Stretching zero-point energy of 3-methylpyrrole

Consider the 7 bonds to hydrogen of 3-methylpyrrole (SMILES Cc1cc[nH]c1), leaving out all other motion: 1 and 2 are C–H (1.104 Å, a = 1.96 Å⁻¹); 3 is C–H (1.101 Å, a = 1.94 Å⁻¹); 4 is C–H (1.088 Å, a = 1.9 Å⁻¹); 5 is N–H (1.011 Å, a = 2.12 Å⁻¹); 6 is C–H (1.088 Å, a = 1.9 Å⁻¹); 7 is C–H (1.089 Å, a = 1.9 Å⁻¹). With Δrᵢ a bond's extension and aᵢ its Morse parameter, let xᵢ = aᵢΔrᵢ ∈ ℝ, pᵢ = −i∂/∂xᵢ and yᵢ = 1 − exp(−xᵢ). Wilson's kinetic matrix and B3LYP/def2-SVP force constants, rounded and without couplings under 0.4%, give symmetric matrices g and f. In cm⁻¹, H = p·gp + y·fy, with

p·gp = 69.7(p₁² + p₂²) + 68.2p₃² + 65.5(p₄² + p₆² + p₇²) + 80.6p₅² − 3.1p₁p₂ − 3.2(p₁p₃ + p₂p₃),
y·fy = 33900(y₁² + y₂²) + 35400y₃² + 40400y₄² + 41900y₅² + 40500y₆² + 40000y₇² + 570y₁y₂ + 360(y₁y₃ + y₂y₃).

Bound its lowest eigenvalue E. All claims are about this model, not about experiment.

Bounds, including any figure marked "at least", are rounded outwards (lower ones down, upper ones up); within lower bounds, ε and d·η/2 are rounded up, and the bonds' energies down. The percentages below come from the printed numbers.

Uncoupled, each bond would be a Morse oscillator with energy √(gᵢᵢfᵢᵢ) − gᵢᵢ/4, in all 2·1519.7250 + 1536.7454 + 1610.3395 + 1817.5496 + 1612.3515 + 1602.2664 = 11218.7024. Since |2gᵢⱼpᵢpⱼ| ≤ ε(gᵢᵢpᵢ² + gⱼⱼpⱼ²) for ε = |gᵢⱼ|/√(gᵢᵢgⱼⱼ), and likewise for f, paying for the cross terms leaves the shares (0.953, 0.953, 0.952, 1, 1, 1, 1) of the gᵢᵢ and (0.985, 0.985, 0.988, 1, 1, 1, 1) of the fᵢᵢ. So E ≥ 2·1472.68 + 1490.69 + 1610.33 + 1817.54 + 1612.35 + 1602.26 = 11078.53, and with one quantum in bond 1 the next level is at least 13924.28.

Completing a square with any vector field F(x) gives p·gp ≥ div F − F·g⁻¹F. Take F = N(y − η) for a matrix N with diagonal d, so that div F = Σdᵢ(1 − yᵢ), and put η = f⁻¹d/2. What remains is a quadratic form, and

E ≥ tr N − d·η/2 whenever f − Nᵀg⁻¹N ⪰ 0.

For N = diag(1511.9, 1511.9, 1525.2, 1626.7, 1837.6, 1628.7, 1618.6) that matrix has the pivots 1070, 869, 7.75, 0.719, 4.54, 1.32, 2.05, and E ≥ 11260.6 − 118.80. The choice N = √(gf) makes the matrix vanish. Its trace is half the sum of the harmonic frequencies 3031.1, 3095.2, 3127.9, 3237.3, 3253.4, 3257.5, 3675.4, which before their rounding is at least 11338.8844. It has d = (1536.81, 1536.81, 1553.48, 1626.71, 1837.70, 1628.73, 1618.64) and η = (0.0224, 0.0224, 0.0217, 0.0201, 0.0219, 0.0201, 0.0202), whose unrounded values give d·η/2 ≤ 120.5100.

From above, take the product of exp(−bᵢ(1 − mᵢ)xᵢ + bᵢyᵢ), with b = (22.05, 22.05, 22.78, 24.84, 22.8, 24.87, 24.71) and means ⟨y⟩ = m = (0.0224, 0.0224, 0.0217, 0.0201, 0.0219, 0.0201, 0.0202). Its energy is 5549.303 (kinetic) + 5549.616 (variances) + 120.426 (m·fm). Ritz's method multiplies it by polynomials in y. Each distance below is to the best opposite bound, 11218.382020 or 11218.382022, relative to the anharmonic correction 120.5100.

method | bound | distance | time
N diagonal | ≥ 11141.80 | 64% | 40 ms
N on bonds that meet (13 entries) | ≥ 11218.3744 | 0.0063% | 30 ms
N full (49 entries) | ≥ 11218.3744 | 0.0063% | 6 ms
degree 0 (1 function) | ≤ 11219.35 | 0.80% | 50 ms
degree 2 (36 functions) | ≤ 11218.397 | 0.012% | 40 ms
degree 4 (330 functions) | ≤ 11218.382047 | 2.2×10⁻⁵% | 70 ms
degree 6 (1716 functions) | ≤ 11218.382022 | 1.7×10⁻⁶% | 100 ms

Temple's inequality, with the variance 0.001635 at degree 6 and the next level's bound 13924.28, gives E ≥ 11218.382020. That beats the full N. So 11218.382020 ≤ E ≤ 11218.382022 for 3-methylpyrrole, and the uncoupled value is too high by at least 0.32.

Forcing some entries of N to zero, and maximizing its trace again, shows what the 5 kinds of pair with the largest |NᵢⱼNⱼᵢ| are worth; the loss is the fall in the lower bound. Couplings are relative to the geometric mean of the diagonal, and the correlation of the y's is the Ritz state's.

pairs | bonds | in g | in f | correlation | loss
(1,3) (2,3) | C–H, C–H | −0.023 | 0.005 | −0.014 | 39
(1,2) | C–H, C–H | −0.022 | 0.008 | −0.015 | 21
(1,4) (2,4) | C–H, C–H | 0 | 0 | 0.000 | <0.3
(1,5) (2,5) | C–H, N–H | 0 | 0 | 0.000 | <0.3
(1,6) (2,6) | C–H, C–H | 0 | 0 | 0.000 | <0.3

For other masses, recalculate the full N, and the Ritz value at degree 6 with b and m adapted to the new g. A deuteron on bond 1 makes g₁₁ = 37.6 and 10817.865 ≤ E ≤ 10817.874. A deuteron on bond 3 makes g₃₃ = 36.75 and 10812.673 ≤ E ≤ 10812.682. A deuteron on bond 4 makes g₄₄ = 35.33 and 10793.912 ≤ E ≤ 10793.921. A deuteron on bond 5 makes g₅₅ = 43.04 and 10732.963 ≤ E ≤ 10732.971. A deuteron on bond 6 makes g₆₆ = 35.33 and 10793.378 ≤ E ≤ 10793.386. A deuteron on bond 7 makes g₇₇ = 35.33 and 10796.056 ≤ E ≤ 10796.065. In this model deuterium therefore prefers bond 5 (N–H), by at least 60 cm⁻¹.

Gaps and ratios use the printed bounds unless stated. Intermediate decimals and uncertified values are each rounded from full precision. The final lower bound is from Temple's inequality.